Building Bazley's bound for ¹Σg⁺, ³Σu⁺ and ¹Σu⁺ in N₂¹²⁺ at R = 0.5 bohr

Two electrons move in the continuum around fixed nuclei: N(1) and N(2) are a distance R apart, where R = 0.5. In atomic units Ĥ = h₁ + h₂ + 1/r₁₂, with h = −∇²/2 − 7/r_N(1) − 7/r_N(2). Energies omit the nuclear repulsion, 49/0.5 = 98. The point group is D∞h, of whose rotations about the z axis only multiples of 45° are used to sort the states. In each of the sectors ¹Σg⁺ (totally symmetric), ³Σu⁺ (transforming like z) and ¹Σu⁺, the levels are E₀ ≤ E₁ ≤ …, with each multiplet counted once. Which configurations carry the lower bound on E₀?

Bounds are rounded outwards (lower ones down, upper ones up). Gaps and percentages come from the printed numbers.

The states of h below −8.5 are counted by the eigenvalues above 1 of its Birman–Schwinger kernel. Expanding that in 1300 Sturmians, with a bound on the rest, shows that eigenvalue number 14 is at most 0.945, so there are only 13: 3×σg + 2×σu + 2×πu + πg + δg. Gaussian orbitals |i⟩ approximate those, and 2×σg + πg + σu + πu more, marked °, allow for correlation. Bounds on their residuals prove h ≥ Σ eᵢ|i⟩⟨i| − 8.5(1 − P), where P projects on all 20. These are the main ones used below, with their radius about the centre of charge and their e:

orbital | √⟨r²⟩ | e
1σg | 0.307 | −41.484
1σu | 0.356 | −34.362
2σg | 0.763 | −14.827
3σg | 0.62 | −13.314
2σu | 0.89 | −12.223
4σg° | 0.71 | −6.473
5σg° | 0.58 | −5.063
3σu° | 0.70 | −3.345

Without repulsion a configuration has its bare energy, the sum of its e. A state with an electron outside P is only known to lie above −41.484 − 8.5 = −49.984, a ceiling on every bound from these orbitals. Bazley's projection restores part of the repulsion: by Cauchy–Schwarz, 1/r₁₂ is at least the operator that is (Q r₁₂ Q)⁻¹ on a set Q of configurations and 0 elsewhere, so that replacement lowers every level. A bound is set either by an eigenvalue of the matrix inside Q or by something left outside. Q starts from the lowest configuration. Each later step adds the lowest one outside if that holds the bound down, and otherwise the one that gains most at that step. The first few give a certificate: with their bare energies D on a diagonal and a rounded matrix M ≥ Q r₁₂ Q, completing squares in D + M⁻¹ − x leaves as many negative ones as there are eigenvalues below x. That is done with the exact M⁻¹ and shown rounded, without terms under 0.0005, and rounding M and x can leave it a little below the table's row for the same configurations. The conclusions use each table's last row, and not these short certificates.

¹Σg⁺ has 5·6/2 (σg⊗σg) + 3·4/2 (σu⊗σu) + 3·4/2 (πu⊗πu) + 2·3/2 (πg⊗πg) + 1·2/2 (δg⊗δg) = 31 configurations. From above, 128 correlated Gaussians give −79.6974, which leaves 3.2706 to recover from bare (1σg)².

added to Q | its bare energy | bound set by | E₀ ≥ | recovered
(1σg)² | −41.484 − 41.484 = −82.968 | Q's matrix | −80.426 | 77.7%
(1σu)² | −34.362 − 34.362 = −68.724 | Q's matrix | −80.216 | 84.1%
1σg 2σg | −41.484 − 14.827 = −56.311 | Q's matrix | −80.154 | 86.0%
1σg 4σg° | −41.484 − 6.473 = −47.957 | Q's matrix | −80.075 | 88.5%
1σu 3σu° | −34.362 − 3.345 = −37.707 | Q's matrix | −80.057 | 89.0%
1σu 2σu | −34.362 − 12.223 = −46.585 | Q's matrix | −80.029 | 89.9%
1σg 5σg° | −41.484 − 5.063 = −46.547 | Q's matrix | −80.016 | 90.3%
all 31 |  | Q's matrix | −79.903 | 93.7%

For the first three, with x = −80.171:

rows of M | rows of M⁻¹, to four decimals | diagonal of D + M⁻¹ − x
0.395  −0.126  −0.087 | 2.8455  0.7806  0.2945 | 0.0485
−0.126  0.448  0.030 | 0.7806  2.4522  −0.0074 | 13.8992
−0.087  0.030  0.761 | 0.2945  −0.0074  1.3480 | 25.2080

The quadratic form is about 25.208(v₃ + 0.012v₁)² + 13.899(v₂ + 0.056v₁)² + 0.0012v₁². Outside Q nothing is below 1σg 3σg at −54.798, so E₀ ≥ −80.171, against the table's −80.154.

³Σu⁺ has 5·3 (σg⊗σu) + 3·2 (πu⊗πg) = 21 configurations. From above, 128 correlated Gaussians give −73.8299, which leaves 2.0161 to recover from bare 1σg 1σu.

added to Q | its bare energy | bound set by | E₀ ≥ | recovered
1σg 1σu | −41.484 − 34.362 = −75.846 | Q's matrix | −74.028 | 90.2%
1σu 3σg | −34.362 − 13.314 = −47.676 | Q's matrix | −74.000 | 91.6%
1σu 2σg | −34.362 − 14.827 = −49.189 | Q's matrix | −73.975 | 92.8%
1σu 4σg° | −34.362 − 6.473 = −40.835 | Q's matrix | −73.933 | 94.9%
1σu 5σg° | −34.362 − 5.063 = −39.425 | Q's matrix | −73.919 | 95.6%
1σg 2σu | −41.484 − 12.223 = −53.707 | Q's matrix | −73.907 | 96.2%
1σg 3σu° | −41.484 − 3.345 = −44.829 | Q's matrix | −73.889 | 97.1%
all 21 |  | Q's matrix | −73.865 | 98.3%

For the first three, with x = −73.979:

rows of M | rows of M⁻¹, to four decimals | diagonal of D + M⁻¹ − x
0.551  −0.078  −0.079 | 1.8710  0.2093  0.1851 | 0.0040
−0.078  0.693  0.005 | 0.2093  1.4665  0.0116 | 27.7695
−0.079  0.005  0.793 | 0.1851  0.0116  1.2794 | 26.0694

The quadratic form is about 27.769(v₂ + 0.008v₁)² + 26.069(v₃ + 0.007v₁)² + 0.0012v₁². Outside Q nothing is below 1σg 2σu at −53.707, so E₀ ≥ −73.979, against the table's −73.975.

¹Σu⁺ has 5·3 (σg⊗σu) + 3·2 (πu⊗πg) = 21 configurations. From above, 128 correlated Gaussians give −71.4117, which leaves 4.4343 to recover from bare 1σg 1σu.

added to Q | its bare energy | bound set by | E₀ ≥ | recovered
1σg 1σu | −41.484 − 34.362 = −75.846 | Q's matrix | −72.480 | 75.9%
1σg 2σu | −41.484 − 12.223 = −53.707 | Q's matrix | −72.414 | 77.4%
1σg 3σu° | −41.484 − 3.345 = −44.829 | Q's matrix | −72.300 | 80.0%
1σu 5σg° | −34.362 − 5.063 = −39.425 | Q's matrix | −72.214 | 81.9%
1σu 3σg | −34.362 − 13.314 = −47.676 | Q's matrix | −72.118 | 84.1%
1σu 2σg | −34.362 − 14.827 = −49.189 | Q's matrix | −72.063 | 85.3%
1σu 4σg° | −34.362 − 6.473 = −40.835 | Q's matrix | −72.038 | 85.9%
all 21 |  | Q's matrix | −71.898 | 89.0%

For the first three, with x = −72.311:

rows of M | rows of M⁻¹, to four decimals | diagonal of D + M⁻¹ − x
0.298  −0.073  −0.060 | 3.5522  0.4150  0.4710 | 0.0172
−0.073  0.878  −0.223 | 0.4150  1.2963  0.4838 | 19.9003
−0.060  −0.223  0.649 | 0.4710  0.4838  1.7506 | 29.2326

The quadratic form is about 29.233(v₃ + 0.016v₁ + 0.017v₂)² + 19.892(v₂ + 0.020v₁)² + 0.0013v₁². Outside Q nothing is below the ceiling at −49.984, so E₀ ≥ −72.311, against the table's −72.300.

Taking out of the full Q every configuration with an orbital of one symmetry lowers the bounds by:

orbitals | ¹Σg⁺ | ³Σu⁺ | ¹Σu⁺
σg | 3.065 (to bare (1σg)²) | 1.981 (to bare 1σg 1σu) | 3.948 (to bare 1σg 1σu)
σu | 0.287 | 1.981 (to bare 1σg 1σu) | 3.948 (to bare 1σg 1σu)
πu | 0.065 | 0.010 | 0.085
πg | 0.014 | 0.010 | 0.085
δg | under 0.001 | unused | unused

The full bounds took 7.0 s. In the vector that attains each (uncertified), the slack comes from the projected repulsion and from replacing h by e. Those two parts reach from the unrounded bound up to that vector's own true energy, and so need not add up to the gap to the Gaussians' upper bound. That gap is also given relative to the ionization energy (the ion's ground energy, from a separate trial function, less this level's upper bound: −41.482 + 79.697 = 38.215 for ¹Σg⁺, −41.482 + 73.829 = 32.347 for ³Σu⁺, −41.482 + 71.411 = 29.929 for ¹Σu⁺).

sector | leading weights | true − projected repulsion | ⟨h₁ + h₂⟩ − bare | gap
¹Σg⁺ | (1σg)² 0.994, (1σu)² 0.0050, 1σg 2σg 0.00040 | 3.1784 − 2.9673 = 0.2111 | 0.0077 | 0.2056 (0.54%)
³Σu⁺ | 1σg 1σu 0.999, 1σu 3σg 0.00010 | 1.9994 − 1.9702 = 0.0292 | 0.0063 | 0.0351 (0.11%)
¹Σu⁺ | 1σg 1σu 0.997, 1σg 2σu 0.00076, 1σg 3σu° 0.00045 | 4.3816 − 3.8844 = 0.4972 | 0.0172 | 0.4863 (1.6%)